Γ₈⊗t₂ Jahn–Teller model with anharmonicity: which of two sectors lies lower

An electronic quartet is coupled to three degenerate vibrations aᵢ through Hermitian 4×4 matrices with ΓᵢΓₖ + ΓₖΓᵢ = 2δᵢₖ. Their number of quanta, N = Σaᵢ†aᵢ, has no cut-off, and in units of one quantum
H = N + 0.25N(N − 1) + 0.2ΣᵢΓᵢ(aᵢ + aᵢ†).
E₁ is the lowest energy among the states that H connects to a state with no quanta, and E₂ the same for a state of one quantum that ΣΓᵢaᵢ annihilates. Enclose E₂ − E₁.

Bounds, which may include a small safety margin, are rounded outwards (lower ones down, upper ones up), and pivots are rounded down. Gaps come from the printed numbers.

First sector. With A = ΣΓᵢaᵢ, anticommutation gives AA† + A†A = 2N + 3. So repeated A† generates a chain from N = 0, along which A†A takes the values 0, 3, 2, 5, 4, …. In this chain d(n) = ⟨n|H|n⟩ and β(n) = ⟨n−1|H|n⟩², counting sites from 0.
d(2j) = 2j + 0.25(2j)(2j−1) = j² + 1.5j, β(2j) = 0.04(2j).
d(2j+1) = (2j+1) + 0.25(2j+1)(2j) = j² + 2.5j + 1, β(2j+1) = 0.04(2j+3).
Thus d = 0, 1, 2.5, 4.5, 7, 10, 13.5, 17.5, … and β = 0, 0.12, 0.08, 0.2, 0.16, 0.28, 0.24, 0.36, ….

Second sector. The other chain is built likewise from N = 1, along which A†A takes the values 0, 5, 2, 7, 4, ….
d(2j) = (2j+1) + 0.25(2j+1)(2j) = j² + 2.5j + 1, β(2j) = 0.04(2j).
d(2j+1) = (2j+2) + 0.25(2j+2)(2j+1) = j² + 3.5j + 2.5, β(2j+1) = 0.04(2j+5).
Thus d = 1, 2.5, 4.5, 7, 10, 13.5, 17.5, 22, … and β = 0, 0.2, 0.08, 0.28, 0.16, 0.36, 0.24, 0.44, ….

In the first sector, ψ = (50, −16, 2) has Σψ² = 2760 and Σdψ² = 256 + 10 = 266, and the links subtract 2(800√0.12 + 32√0.08) ≥ 572.3, so ⟨H⟩ ≤ (266 − 572.3)/2760 ≤ −0.11. For any weight q > 0, a link can lower the energy by at most qψ(n)² + (β/q)ψ(n−1)², by a completed square. So H ≥ diag R, with R(n) = d(n) − q(n) − β(n+1)/q(n+1) and q(0) = 0. In the second sector, q(2j) = 1.6(2j) and q(2j+1) = 0.8(2j+5) give
R(2j) = j² + 2.5j + 1 − 1.6(2j) − 0.05 = j² − 0.7j + 0.95,
R(2j+1) = j² + 3.5j + 2.5 − 0.8(2j+5) − 0.025 = j² + 1.9j − 1.525.
Beyond site 3, R(n) ≥ R(4) = 3.55 ≥ x = 0.874, so there the pivots of H − x, eliminated inwards by p(n) = d(n) − x − β(n+1)/p(n+1), are at least q(n). From q(4) = 6.4, rounding down:
p(3): 6.126 − 0.16/6.4 → 6.101
p(2): 3.626 − 0.28/6.101 → 3.58
p(1): 1.626 − 0.08/3.58 → 1.603
p(0): 0.126 − 0.2/1.603 → 0.001
All are positive, so E₂ ≥ 0.874 > −0.11 ≥ E₁.

Conversely, for E₂, ψ = (50, −14, 1) has Σψ² = 2697 and Σdψ² = 2500 + 490 + 4.5 = 2994.5, and the links subtract 2(700√0.2 + 14√0.08) ≥ 634, so ⟨H⟩ ≤ (2994.5 − 634)/2697 ≤ 0.876. For E₁, q(2j) = 0.8(2j) and q(2j+1) = 0.8(2j+3) give
R(2j) = j² + 1.5j − 0.8(2j) − 0.05 = j² − 0.1j − 0.05,
R(2j+1) = j² + 2.5j + 1 − 0.8(2j+3) − 0.05 = j² + 0.9j − 1.45.
Beyond site 3, R(n) ≥ R(4) = 3.75 ≥ x = −0.113, and from q(4) = 3.2:
p(3): 4.613 − 0.16/3.2 → 4.563
p(2): 2.613 − 0.2/4.563 → 2.569
p(1): 1.113 − 0.08/2.569 → 1.081
p(0): 0.113 − 0.12/1.081 → 0.001
Hence 0.984 ≤ E₂ − E₁ ≤ 0.876 + 0.113 = 0.989.

With more digits, and the two gaps' sum relative to the splitting of about 0.986:
last site kept | E₁ | E₂ | both gaps/splitting | decided | time
1 | [−0.1129, −0.1082] | [0.8749, 0.8768] | 0.0067 | yes | 7 ms
2 | [−0.111123, −0.111067] | [0.875189, 0.875212] | 8.0e-5 | yes | 7 ms
3 | [−0.11111582, −0.11111527] | [0.875191524, 0.875191609] | 6.4e-7 | yes | 8 ms
So 0.98630679 ≤ E₂ − E₁ ≤ 0.98630743 from the last row, against 1 without the coupling. The last row's upper states have ⟨N⟩ ≈ 0.0955, against ⟨N⟩ ≈ 1.07 (uncertified).

With the couplings scaled by λ:
λ | E₂ − E₁
0.25 | [0.999, 1.000]
0.5 | [0.996, 0.997]
0.75 | [0.992, 0.993]
1 | [0.986, 0.987]
1.25 | [0.978, 0.979]
1.5 | [0.969, 0.970]
2 | [0.947, 0.948]